Order of two Bloch levels at k = (1/2, 0, 0) in a base-centred orthorhombic lattice with space group Aem2

A particle in the infinite continuum has H = −∇² + V, with

V = 0.2 C₁ + 0.2 C₂ − 0.2 C₃
C₁ = cos x
C₂ = sin x sin y cos z
C₃ = cos x sin 2z

The coordinates are the phases bᵢ·r of the conventional cell's reciprocal basis, so ∇² = ∂x² + 1.5∂y² + 0.5∂z², with energies in units of ħ²b₁²/2m. Reciprocal vectors G = (h, j, l) have integer entries with j + l even, and |G|² = h² + 1.5j² + 0.5l².

At Bloch vector k = (1/2, 0, 0), sector A is odd under (x, y, z) → (−x, y + π, z) and (−x, −y, z). Sector B is even under (−x, y + π, z) and (x, −y + π, z). Bound their lowest levels, E_A and E_B, and Δ = E_B − E_A.

Bounds are rounded outwards (lower ones down, upper ones up). Percentages and bounds on Δ come from the printed numbers.

Term by term V ≥ −(0.2×1 + 0.2×1 + 0.2×1) = −0.6, and subdividing the cell proves V ≥ v = −0.426.

Sector A has symmetrized waves of kinetic energy 0.25, 2.25, 2.25, …, of which nine are needed.

function | kinetic energy t | mean square
f₁ = sin(x/2) | 0.25 | 1/2
f₂ = sin(3x/2) | 2.25 | 1/2
f₃ = cos(x/2) sin y cos z | 2.25 | 1/8
f₄ = sin(x/2) sin 2z | 2.25 | 1/4
f₅ = cos(3x/2) sin y cos z | 4.25 | 1/8
f₆ = sin(3x/2) sin 2z | 4.25 | 1/4
f₇ = sin(5x/2) | 6.25 | 1/2
f₈ = cos(5x/2) sin y cos z | 8.25 | 1/8
f₉ = sin(5x/2) sin 2z | 8.25 | 1/4

C₁f₁ = −(1/2) f₁ + (1/2) f₂
C₂f₁ = (1/2) f₃ − (1/2) f₅
C₃f₁ = −(1/2) f₄ + (1/2) f₆
Vf₁ = −0.1 f₁ + 0.1 f₂ + 0.1 f₃ + 0.1 f₄ − 0.1 f₅ − 0.1 f₆
C₁f₂ = (1/2) f₁ + (1/2) f₇
C₂f₂ = (1/2) f₃ − (1/2) f₈
C₃f₂ = (1/2) f₄ + (1/2) f₉
Vf₂ = 0.1 f₁ + 0.1 f₃ − 0.1 f₄ + 0.1 f₇ − 0.1 f₈ − 0.1 f₉

So f₁ has energy θ = 0.25 − 0.1 = 0.15, and squared couplings (after normalization) w₂ = 0.1² = 0.01, w₃ = 0.1²/4 = 0.0025, w₄ = 0.1²/2 = 0.005, w₅ = 0.1²/4 = 0.0025 and w₆ = 0.1²/2 = 0.005. Orthogonal to f₁ and f₂, H ≥ t + v ≥ 2.25 − 0.426 = 1.824. So E = 0.1386 is a lower bound if the Schur complement of H − E on f₁ and f₂ is nonnegative. Each other function lowers that by at most the product of its couplings over t + v − E, which leaves 1/2 × [[a, b], [b, c]], with
a = 0.0114 − 0.0075/1.6854 − 0.0075/3.6854 ≥ 0.00491
c = 2.1114 − 0.0075/1.6854 − 0.01/5.6854 − 0.0075/7.6854 ≥ 2.10421
|b| = |0.1 + 0.0025/1.6854| ≤ 0.10149
As a > 0 and ac ≥ b², E_A ≥ 0.1386. From above, f₁ + u f₂ has energy (0.15 + 0.2 u + 2.25 u²)/(1 + u²), and u = −0.048 gives E_A ≤ 0.1453.

Sector B starts at t = 0.25, 2.25, 2.25, …, of which nine are needed.

function | t | mean square
g₁ = cos(x/2) | 0.25 | 1/2
g₂ = cos(3x/2) | 2.25 | 1/2
g₃ = sin(x/2) sin y cos z | 2.25 | 1/8
g₄ = cos(x/2) sin 2z | 2.25 | 1/4
g₅ = sin(3x/2) sin y cos z | 4.25 | 1/8
g₆ = cos(3x/2) sin 2z | 4.25 | 1/4
g₇ = cos(5x/2) | 6.25 | 1/2
g₈ = sin(5x/2) sin y cos z | 8.25 | 1/8
g₉ = cos(5x/2) sin 2z | 8.25 | 1/4

C₁g₁ = (1/2) g₁ + (1/2) g₂
C₂g₁ = (1/2) g₃ + (1/2) g₅
C₃g₁ = (1/2) g₄ + (1/2) g₆
Vg₁ = 0.1 g₁ + 0.1 g₂ + 0.1 g₃ − 0.1 g₄ + 0.1 g₅ − 0.1 g₆
C₁g₂ = (1/2) g₁ + (1/2) g₇
C₂g₂ = −(1/2) g₃ + (1/2) g₈
C₃g₂ = (1/2) g₄ + (1/2) g₉
Vg₂ = 0.1 g₁ − 0.1 g₃ − 0.1 g₄ + 0.1 g₇ + 0.1 g₈ − 0.1 g₉

Here θ = 0.25 + 0.1 = 0.35, and w₂ = 0.1² = 0.01, w₃ = 0.1²/4 = 0.0025, w₄ = 0.1²/2 = 0.005, w₅ = 0.1²/4 = 0.0025 and w₆ = 0.1²/2 = 0.005. Keeping g₁ and g₂, with E = 0.3377 below 2.25 − 0.426:
a = 0.0123 − 0.0075/1.4863 − 0.0075/3.4863 ≥ 0.0051
c = 1.9123 − 0.0075/1.4863 − 0.01/5.4863 − 0.0075/7.4863 ≥ 1.90442
|b| = |0.1 − 0.0025/1.4863| ≤ 0.09832
As a > 0 and ac ≥ b², E_B ≥ 0.3377. From above, g₁ + u g₂ has energy (0.35 + 0.2 u + 2.25 u²)/(1 + u²), and u = −0.052 gives E_B ≤ 0.3448.

So far 0.1924 ≤ Δ ≤ 0.2062, which already puts A lower. Now let P project on a sector's n functions of least kinetic energy, listed above or not. Ritz's upper bound ignores the rest. Schur's lower bound keeps the couplings to them, but lowers V to −0.426 among them. Aronszajn's lowers W = V + 0.426 ≥ 0 to WP(PWP)⁻¹PW, and also bounds the second level, which Temple's inequality needs.

sector | n | Ritz (upper) | Schur | Aronszajn | Temple | (upper − best lower)/splitting | time
A | 1 | 0.150 | 0.137 | 0.138 | 0.135 | 6.0% | 5 ms
A | 6 | 0.1415 | 0.1392 | 0.1393 | 0.1372 | 1.1% | 5 ms
A | 14 | 0.1394882 | 0.1394799 | 0.1394800 | 0.1394554 | 0.0041% | 6 ms
A | 33 | 0.13948042 | 0.13948034 | 0.13948034 | 0.13947991 | 4.0×10⁻⁵% | 8 ms
B | 1 | 0.350 | 0.336 | 0.336 | 0.333 | 7.0% | 5 ms
B | 6 | 0.3410 | 0.3390 | 0.3390 | 0.3370 | 1.0% | 5 ms
B | 14 | 0.3392645 | 0.3392559 | 0.3392560 | 0.3392267 | 0.0043% | 6 ms
B | 33 | 0.33925651 | 0.33925644 | 0.33925644 | 0.33925601 | 3.5×10⁻⁵% | 8 ms

Hence 0.19977602 ≤ Δ ≤ 0.19977617, and A is lower. Among all the levels at this k (uncertified), E_A is band 1 and E_B is band 2.

First-order perturbation theory gives Δ = 0.2. Second order gives 0.15 − 0.0175/2 − 0.0075/4 ≈ 0.139375 for A, which is provably too low, by about 0.053% of |Δ|. For B it gives 0.35 − 0.0175/2 − 0.0075/4 ≈ 0.339375, which is provably too high, by about 0.059% of |Δ|.

Against E_B ≈ 0.339256446 (from a more precise calculation), at n = 14 the Ritz value, 0.339264492, is 0.000008046 too high and the Schur bound, 0.339255963, is 0.000000483 too low. The omitted part of the state has mean kinetic energy 8.4 and mean potential 0.03 (uncertified), where the bound assumes −0.426. Giving every omitted function the least of their kinetic energies, 8.25, makes the Schur bound 0.339255747, which multiplies its error by 1.4. Using the floor −0.6 instead makes the Schur bound 0.339255763, which multiplies its error by 1.4.